Electrons at fillings 1/7, 3/10 and 4/9 of the n = 2 Landau level, between two metal gates

Spin-polarized electrons on the infinite plane are confined to the n = 2 Landau level, with ν particles per flux quantum. Lengths are in magnetic lengths ℓ, and energies in e²/ℓ. Metal planes lie at distance 4 on both sides. The pair potential is v(r) = Σⱼ (−1)ʲ/√(r² + 64j²), summed over all integers j, with transform v̂(k) = 2π tanh(4k)/k. The level's form factor is F = 1 − x + (1/8)x², with x = k². We bound ε, the least interaction energy per particle less the uniform mean field, in this projected model.

Bounds are rounded outwards: lower ones and their terms down, and upper ones (the trial states' energies) up. Gaps and percentages come from the printed numbers.

The guiding centres Rⱼ have a structure factor s = ⟨|Σⱼ exp(ik·Rⱼ)|²⟩/N ≥ 0, averaged over angles and without the mean density's peak. Write x = k² and [f] = ∫s f exp(−x/2) dx. A particle has on average aₘ = 2ν − 2(−1)ᵐ + [Lₘ] ≥ 0 partners of relative angular momentum m, with Laguerre's Lₘ(x). The statistics make aₘ = 0 for even m. With U = (1 − x + (1/8)x²)² v̂/(4π), ε = ε₀ + [U]/2, where ε₀ = −½∫U exp(−x/2) dx = −0.32224, rounded down. Since s ≥ 0, any W ≤ U has [W] ≤ [U]. A certificate is a W whose moment the constraints bound from below. Interval arithmetic proves each inequality for all x > 0.

Those are the pair constraints. For three-fermion operators O, ⟨O†O + OO†⟩ ≥ 0 gives matrix conditions on the same unknowns. T2 is for a pair with odd m and a hole with angular momentum j about it, up to some m + j. Its diagonal is aₘ/4 + [ψ] ≥ 1, where ψ = 2(i!/(i + l)!) xˡ Lᵢ⁽ˡ⁾(x)² exp(−x/2), i = min(m, j) and l = |m − j|. T1 is for three particles, up to some total angular momentum, and starts with 3a₁ + a₃ ≥ 16 − 16/(3ν).

ν = 1/7.
W = 0.086L₀ + 0.045L₂ + 0.021L₃ + 0.067L₄ + 0.014L₅ = 0.233 − 0.491x + 0.65x²/2 − 0.429x³/6 + 0.137x⁴/24 − 0.014x⁵/120 ≤ U

x | 0.5 | 1.2 | 2 | 5.1 | 7 | 13.1
U | 0.1982 | 0.0002 | 0.0884 | 0.1595 | 0.0030 | 12.08
W | 0.0602 | −0.0002 | 0.0666 | 0.1569 | −0.0586 | 11.94

So [W] = 0.326 − 0.466ν + 0.021a₃ + 0.014a₅, and ε ≥ −0.32224 + 0.12971 = −0.19253.

ν = 3/10. Use T2 for m = 3 and j = 2, with ψ = (2/3)x(3 − 3x + (1/2)x²)² exp(−x/2). The optimum with pair constraints alone violates it, with a₃/4 + [ψ] = 0.789.
W = 0.0848L₀ + 0.0394L₂ + 0.02495L₃ + 0.0679L₄ + 0.0109L₅ + 0.0246ψ = 0.22795 − 0.47975x + 0.63065x²/2 − 0.40555x³/6 + 0.1224x⁴/24 − 0.0109x⁵/120 + 0.0246ψ ≤ U

x | 0.5 | 1.2 | 2 | 3.9 | 6.9 | 10 | 15
U | 0.1982 | 0.0002 | 0.0884 | 0.2526 | 0.0005 | 1.937 | 25.76
W | 0.0756 | 0.00002 | 0.0798 | 0.2524 | −0.0007 | 1.873 | 25.75

So [W] = 0.3371 − 0.4559ν + 0.0188a₃ + 0.0109a₅ + 0.0246(a₃/4 + [ψ] − 1), and ε ≥ −0.32224 + 0.10016 = −0.22208.

ν = 4/9. Use T2 for m = 1 and j = 1, with ψ = 2(1 − x)² exp(−x/2). The optimum with pair constraints alone violates it, with a₁/4 + [ψ] = 0.769.
W = 0.0532L₀ + 0.014275L₁ + 0.032L₂ + 0.0541L₄ + 0.0072L₅ + 0.0571ψ = 0.160775 − 0.330675x + 0.4286x²/2 − 0.2884x³/6 + 0.0901x⁴/24 − 0.0072x⁵/120 + 0.0571ψ ≤ U

x | 0.5 | 1.3 | 2 | 4 | 5.8 | 10 | 15.1
U | 0.1982 | 0.0035 | 0.0884 | 0.2500 | 0.0735 | 1.937 | 26.69
W | 0.0655 | 0.0033 | 0.0723 | 0.2293 | 0.0729 | 1.821 | 26.62

So [W] = 0.29275 − 0.32155ν + 0.0072a₅ + 0.0571(a₁/4 + [ψ] − 1), and ε ≥ −0.32224 + 0.07491 = −0.24733.

Upper bounds come from Hartree–Fock states. Uniform occupation gives νε₀, and each density wave adds its direct energy less its exchange. Laughlin's 1/p state has aₘ = 0 for m < p, so its energy is at most the largest that the constraints then allow. One crystal with nearly the same aₘ as another is left out.

State | ν = 1/7 | ν = 3/10 | ν = 4/9
uniform occupation | −0.0460 | −0.0966 | −0.1432
stripes | −0.1339 (period 6.3) | −0.1858 (period 6.1) | −0.2196 (period 6.2)
triangular Wigner crystal | −0.1617 | −0.1745 | −0.1985
triangular crystal of 2-particle bubbles | −0.1184 | −0.1979 | −0.2136
Laughlin fluid | −0.0324 (1/7) | −0.0002 (1/3 with quasiholes) | –
triangular crystal of 3-particle bubbles | – | −0.1832 | −0.2208
triangular crystal of 4-particle bubbles | – | −0.1514 | −0.2146
domains of Laughlin's 1/3 and 2/3 | – | – | −0.0196

Optimized lower bounds follow, first from the pair constraints up to a given m, and last with one group of them left out.

Constraints | ν = 1/7 | ν = 3/10 | ν = 4/9 | Time
s ≥ 0 alone | −0.3223 | −0.3223 | −0.3223 | –
m ≤ 1 | −0.3223 | −0.3223 | −0.3223 | 0.09 s
m ≤ 3 | −0.3223 | −0.3223 | −0.3223 | 0.09 s
m ≤ 5 | −0.1907 | −0.2261 | −0.2528 | 0.1 s
m ≤ 7 | −0.1776 | −0.2220 | −0.2526 | 0.06 s
m ≤ 11 | −0.1738 | −0.2217 | −0.2523 | 0.1 s
m ≤ 15 | −0.1738 | −0.2215 | −0.2522 | 0.1 s
m ≤ 19 | −0.1737 | −0.2215 | −0.2522 | 0.1 s
pairs and T1 to 15 | −0.1737 | −0.2215 | −0.2426 | 0.2 s
pairs and T2 to 4 | −0.1737 | −0.2212 | −0.2459 | 0.1 s
pairs and T2 to 10 | −0.1737 | −0.2185 | −0.2419 | 0.4 s
pairs and T1 to 15 and T2 to 16 | −0.1734 | −0.2169 | −0.2386 | 1.3 s
m ≤ 19 without the statistics' zeros | −0.1737 | −0.2219 | −0.2525 | –
m ≤ 19 without aₘ ≥ 0 | −0.2160 | −0.2355 | −0.2534 | –

With gaps relative to the best trial state's gain over uniform occupation:
At ν = 1/7, −0.1734 ≤ ε ≤ −0.1617 (10%); T1 and T2 close 2.5% of the gap that pairs leave.
At ν = 3/10, −0.2169 ≤ ε ≤ −0.1979 (19%); T1 and T2 close 19% of the gap that pairs leave.
At ν = 4/9, −0.2386 ≤ ε ≤ −0.2208 (23%); T1 and T2 close 43% of the gap that pairs leave.

The first amplitudes at the relaxations' optima are uncertified, and 0 means under 0.0005.

m | 1 | 3 | 5 | 7
pseudopotential Vₘ | 0.209 | 0.171 | 0.123 | 0.0745
ν = 1/7: aₘ with pair constraints | 0 | 0 | 0 | 0
with T1 and T2 | 0 | 0 | 0 | 0
in the best trial state | 0 | 0.01 | 0.10 | 0.39
ν = 3/10: aₘ with pair constraints | 1.01 | 0 | 0 | 0.68
with T1 and T2 | 1.06 | 0 | 0 | 2.41
in the best trial state | 1.02 | 0.20 | 0.73 | 1.33
ν = 4/9: aₘ with pair constraints | 1.95 | 0.30 | 0 | 5.12
with T1 and T2 | 1.66 | 0.88 | 0.75 | 2.75
in the best trial state | 1.59 | 1.14 | 1.34 | 1.82